Temple–Kato bounds from the top down for a well between two plateaus

(a) A particle on the line has H = −d²/dx² + V with V = 8 tanh⁴x + 9 tanh²x + (1/4) tanh x (ħ²/2m = 1). E₀ < E₁ < … are its levels. Starting from a crude lower bound on E₂, enclose E₁ and then E₀.
(b) As in (a), with V = 60 tanh⁴x + 9 tanh²x + (1/4) tanh x.

Bounds are rounded outwards (lower ones down, upper ones up), and energy variances are rounded up. Gaps and percentages come from the rounded numbers as printed.

(a) Put t = tanh x ∈ (−1, 1), so that t′ = 1 − t² and V = 8t⁴ + 9t² + t/4, which tends to 67/4 on the left and 69/4 on the right.

Let E₂ mean the edge of the continuum if there is no third level. The Rosen–Morse potential V₀ = 154t²/9 has levels eₙ = 154/9 − (11/3 − n)² while 11/3 − n > 0, and a continuum from 154/9. Since
  V − V₀ + 12/5 = 8t⁴ − 73t²/9 + t/4 + 12/5 = 8(t² − 1/2)² + (t + 1)(13/36 − t/9) + 7/180 ≥ 0
min–max gives E₂ ≥ 43/3 − 12/5 = 179/15 > 47/4.

Write η for a state's mean energy and σ² for its variance. For χ = tφ with φ = (sech x)^(5/2), (H − 8)χ = (8t⁵ − 27t³/4 + t²/4 + 3t/2)φ. Averaging over the normalized φ², (n + 5)⟨tⁿ⁺¹⟩ = n⟨tⁿ⁻¹⟩, so ⟨t²⟩ = 1/6, ⟨t³⟩ = 0, ⟨t⁴⟩ = 1/16, ⟨t⁵⟩ = 0, ⟨t⁶⟩ = 1/32, ⟨t⁷⟩ = 0, ⟨t⁸⟩ = 7/384 and ⟨t¹⁰⟩ = 3/256. Then
  ‖χ‖² = ⟨t²⟩ = 1/6
  (χ, (H − 8)χ) = ⟨8t⁶ − 27t⁴/4 + t³/4 + 3t²/2⟩ = 1/4 − 27/64 + 1/4 = 5/64
  ‖(H − 8)χ‖² = ⟨64t¹⁰ − 108t⁸ + 4t⁷ + 1113t⁶/16 − 27t⁵/8 − 323t⁴/16 + 3t³/4 + 9t²/4⟩ = 3/4 − 63/32 + 1113/512 − 323/256 + 3/8 = 35/512
so η₁ = 8 + (5/64)/(1/6) = 271/32 and σ₁² = (35/512)/(1/6) − (15/32)² = 195/1024. As (H − E₁)(H − 47/4) ≥ 0, E₁ ≥ 271/32 − (195/1024)/(47/4 − 271/32) = 471/56 > 8.4107.

Now E₁ ≥ 25/3 serves in Temple's inequality for the lowest level. For ψ = φ = (sech x)^(13/4), (H − 13/4)ψ = (8t⁴ − 77t²/16 + t/4)φ. Averaging over the normalized φ², (n + 13/2)⟨tⁿ⁺¹⟩ = n⟨tⁿ⁻¹⟩, so ⟨t⟩ = 0, ⟨t²⟩ = 2/15, ⟨t³⟩ = 0, ⟨t⁴⟩ = 4/95, ⟨t⁵⟩ = 0, ⟨t⁶⟩ = 8/437 and ⟨t⁸⟩ = 112/11799. Then
  (ψ, (H − 13/4)ψ) = ⟨8t⁴ − 77t²/16 + t/4⟩ = 32/95 − 77/120 = −139/456
  ‖(H − 13/4)ψ‖² = ⟨64t⁸ − 77t⁶ + 4t⁵ + 5929t⁴/256 − 77t³/32 + t²/16⟩ = 7168/11799 − 616/437 + 5929/6080 + 1/120 = 36047/198720
so η = 13/4 − 139/456 = 1343/456 and σ² = 36047/198720 − (139/456)² < 0.0885. Thus E₀ ≥ 1343/456 − 0.0885/(25/3 − 1343/456) > 2.9287.

Since E₀ ≤ 1343/456, also (H − 1343/456)(H − E₁) ≥ 0, and χ gives Kato's E₁ ≤ 271/32 + (195/1024)/(271/32 − 1343/456) = 1318/155 < 8.5033.

So 2.9287 ≤ E₀ ≤ 2.9452, a gap of 0.56% of the zero-point energy (2.94). Numerically (uncertified) E₀ ≈ 2.94003. On the same scale the lower bound misses it by 0.39%, and the upper by 0.18%. The interval 8.4107 ≤ E₁ ≤ 8.5033, around the numerical 8.45692, is 1.7% of the numerical spacing.

(b) Put t = tanh x ∈ (−1, 1), so that t′ = 1 − t² and V = 60t⁴ + 9t² + t/4, which tends to 275/4 on the left and 277/4 on the right.

The Rosen–Morse potential V₀ = 56t² has levels eₙ = 56 − (7 − n)² while 7 − n > 0, and a continuum from 56. Since
  V − V₀ + 29/3 = 60t⁴ − 47t² + t/4 + 29/3 = 60(t² − 2/5)² + (t + 1/8)² + 49/960 ≥ 0
min–max gives E₂ ≥ 31 − 29/3 = 64/3.

For χ = tφ with φ = (sech x)^(11/2), (H − 14)χ = (60t⁵ − 159t³/4 + t²/4 + 9t/2)φ. Averaging over the normalized φ², (n + 11)⟨tⁿ⁺¹⟩ = n⟨tⁿ⁻¹⟩, so ⟨t²⟩ = 1/12, ⟨t³⟩ = 0, ⟨t⁴⟩ = 1/56, ⟨t⁵⟩ = 0, ⟨t⁶⟩ = 5/896, ⟨t⁷⟩ = 0, ⟨t⁸⟩ = 5/2304 and ⟨t¹⁰⟩ = 1/1024. Then
  ‖χ‖² = ⟨t²⟩ = 1/12
  (χ, (H − 14)χ) = ⟨60t⁶ − 159t⁴/4 + t³/4 + 9t²/2⟩ = 75/224 − 159/224 + 3/8 = 0
  ‖(H − 14)χ‖² = ⟨3600t¹⁰ − 4770t⁸ + 30t⁷ + 33921t⁶/16 − 159t⁵/8 − 5723t⁴/16 + 9t³/4 + 81t²/4⟩ = 225/64 − 1325/128 + 169605/14336 − 5723/896 + 27/16 = 4229/14336
so η₁ = 14 and σ₁² = (4229/14336)/(1/12) < 3.54. As (H − E₁)(H − 64/3) ≥ 0, E₁ ≥ 14 − 3.54/(64/3 − 14) = 14869/1100 > 13.517.

Now E₁ ≥ 27/2 serves in Temple's inequality for the lowest level. For ψ = φ = (sech x)^(11/2), (H − 11/2)ψ = (60t⁴ − 107t²/4 + t/4)φ. With ⟨t⟩ = 0 as well,
  (ψ, (H − 11/2)ψ) = ⟨60t⁴ − 107t²/4 + t/4⟩ = 15/14 − 107/48 = −389/336
  ‖(H − 11/2)ψ‖² = ⟨3600t⁸ − 3210t⁶ + 30t⁵ + 11449t⁴/16 − 107t³/8 + t²/16⟩ = 125/16 − 8025/448 + 11449/896 + 1/192 = 7211/2688
so η = 11/2 − 389/336 = 1459/336 and σ² = 7211/2688 − (389/336)² < 1.35. Thus E₀ ≥ 1459/336 − 1.35/(27/2 − 1459/336) > 4.194.

Since E₀ ≤ 1459/336, also (H − 1459/336)(H − E₁) ≥ 0, and χ gives Kato's E₁ ≤ 14 + 3.54/(14 − 1459/336) = 19754/1375 < 14.367.

So 4.194 ≤ E₀ ≤ 4.343, a gap of 3.5% of the zero-point energy (4.31). Numerically (uncertified) E₀ ≈ 4.3066. On the same scale the lower bound misses it by 2.6%, and the upper by 0.84%. The interval 13.517 ≤ E₁ ≤ 14.367, around the numerical 13.9091, is 8.9% of the numerical spacing.